Ground-state bootstrap of an anharmonic well in a magnetic field

A spinless particle of unit mass and charge moves in ℝ², with ħ = 1, in a uniform field B = 4 across the plane. H = ½(p − A)² + V, with A = ½B(−y, x) and
  V = 0.5x² − y² + y⁴ − 0.5xy².
Bound the ground energy E₀ on both sides.

Bounds, including those on V and trial energies, are rounded outwards (lower ones down, upper ones up). Widths, growth factors and percentages come from the printed numbers, and keep two significant digits.

Expanded,
  H = 0.5p_x² + 0.5p_y² − 2xp_y + 2yp_x + y⁴ − 0.5xy² + 2.5x² + y².
Means are averaged over the symmetry y → −y with complex conjugation. The equations of motion are
  i[H, x] = p_x + 2y
  i[H, y] = p_y − 2x
  i[H, p_x] = 2p_y + 0.5y² − 5x
  i[H, p_y] = −2p_x − 4y³ + xy − 2y
and stationarity gives
  O = y: ⟨p_y⟩ − 2⟨x⟩ = 0
  O = p_x: 2⟨p_y⟩ + 0.5⟨y²⟩ − 5⟨x⟩ = 0
  O = xy: ⟨xp_y⟩ + ⟨yp_x⟩ − 2⟨x²⟩ + 2⟨y²⟩ = 0
  O = xp_x: ⟨p_x²⟩ + 2⟨xp_y⟩ + 2⟨yp_x⟩ + 0.5⟨xy²⟩ − 5⟨x²⟩ = 0
  O = yp_y: ⟨p_y²⟩ − 2⟨xp_y⟩ − 2⟨yp_x⟩ − 4⟨y⁴⟩ + ⟨xy²⟩ − 2⟨y²⟩ = 0
No operator lowers the ground energy, so ⟨O†[H, O]⟩ ≥ 0:
  O = x − iy: −⟨xp_y⟩ + ⟨yp_x⟩ + 2⟨x²⟩ + 2⟨y²⟩ + 1 ≥ 0
  O = p_x + ip_y: −2⟨p_x²⟩ − 2⟨p_y²⟩ − 4⟨y³p_x⟩ + ⟨xyp_x⟩ − 0.5⟨y²p_y⟩ + 5⟨xp_y⟩ − 2⟨yp_x⟩ + 6⟨y²⟩ − 0.5⟨x⟩ + 3.5 ≥ 0
  O = p_x − ip_y: 2⟨p_x²⟩ + 2⟨p_y²⟩ + 4⟨y³p_x⟩ − ⟨xyp_x⟩ + 0.5⟨y²p_y⟩ − 5⟨xp_y⟩ + 2⟨yp_x⟩ + 6⟨y²⟩ − 0.5⟨x⟩ + 3.5 ≥ 0
  O = p_x − ix: −⟨p_x²⟩ + 2⟨xp_y⟩ − 2⟨yp_x⟩ + 0.5⟨xy²⟩ − 5⟨x²⟩ + 3 ≥ 0
  O = p_y − iy: −⟨p_y²⟩ + 2⟨xp_y⟩ − 2⟨yp_x⟩ − 4⟨y⁴⟩ + ⟨xy²⟩ + 4⟨y²⟩ − 0.5⟨x⟩ + 1.5 ≥ 0
Products of x and p are Weyl-ordered.

The lowest Landau level and V ≥ −0.286, which a sum of squares proves, give E₀ ≥ 1.714. With mixed moments, H equals 1.77 + v†Gv, where the positive pivots of G's Gaussian elimination show that it is a sum of squares:
  v = (p_y, ip_x, y², x, iy, 1), G = [0.5, −0.476, 0, −1, −0.992, 0; −0.476, 0.5, −0.075, 1.1, 1, 0; 0, −0.075, 1, −0.25, −0.089, −0.519; −1, 1.1, −0.25, 2.5, 2.16, 0; −0.992, 1, −0.089, 2.16, 2.038, 0; 0, 0, −0.519, 0, 0, 0.322], pivots ≈ 0.50, 0.047, 0.88, 0.032, 0.0038, 0.014
So E₀ ≥ 1.77.

By themselves, squares O†O with O above weight 2 add nothing, since their leading terms can't cancel. They count in the rows that impose both ⟨O†O⟩ ≥ 0 and ⟨O†[H, O]⟩ ≥ 0. The weights are 1 for y and 2 for x and each momentum. The table has the least and greatest ⟨H⟩ that the constraints allow, for all O up to a weight, from exactly checked semidefinite duals. The width between them is relative to E₀ − min V ≈ 2.31.

constraints | free moments | lower | upper | width | seconds
squares only | 11 | 1.79 | none | — | 0.01
both, weight 2 | 5 | 1.79 | 2.094 | 0.13 | 0.03
both, weight 3 | 11 | 2.0182 | 2.078 | 0.026 | 0.04
both, weight 4 | 19 | 2.02602 | 2.0299 | 0.0017 | 0.1
both, weight 5 | 34 | 2.0261179 | 2.02689 | 3.3×10⁻⁴ | 0.4
both, weight 6 | 46 | 2.02612387 | 2.02612394 | 3.0×10⁻⁸ | 2

A trial state with 46 oscillator states a mode gives E₀ ≤ 2.02612390. With constraints left out at weight 4, each bound's distance from the opposite end of the best interval, [2.02612387, 2.02612390], grows by the factor in brackets:

restriction | lower | upper
momenta appear in no product | 1.979 (×450) | 2.093 (×18)
no product of two momenta | 2.0240 (×20) | 2.048 (×5.8)
no O above weight 2 mixes variables | 2.015 (×110) | 2.061 (×9.2)
⟨O†[H, O]⟩ ≥ 0 only to weight 3, stationarity kept | 2.0183 (×75) | 2.070 (×12)
⟨O†O⟩ only to weight 3 | 2.0230 (×30) | 2.048 (×5.8)

With ⟨H⟩ at most the trial state's energy, the constraints bound other means, beside uncertified values.

mean of | certified at weight 4 | an optimum with squares only
L = xp_y − yp_x | [0.0928, 0.0977] | 0.70
x² + y² | [0.5011, 0.5033] | 0.83
x | [0.13703, 0.13793] | 0.29
x² − y² | [−0.0485, −0.0470] | −0.35
(x² + y²)² | [0.5097, 0.5137] | not fixed

The trial states (x + iy)ᵐ exp(−(x² + y²)/4v) have energies
  m = 0: 0.25/v + 3.5v + 3v² ≤ 2.051 at v = 0.23
  m = 1: 0.5/v − 2 + 7v + 9v² ≤ 2.248 at v = 0.21
At B = 0, weight 4 and a trial state put the ground energy in [0.812076, 0.812092], so the diamagnetic shift is in [1.2140318, 1.2140479]. Keeping the zero-field state adds B²⟨x² + y²⟩/8 ≈ 1.901, which is 57% above the shift's upper bound. In other fields, at weight 4:

B | E₀ | ⟨xp_y − yp_x⟩
2 | [1.20057, 1.20090] | [0.0427, 0.0437]
6 | [2.966, 2.979] | [0.24, 0.54]
8 | [3.932, 3.948] | [0.50, 1.20]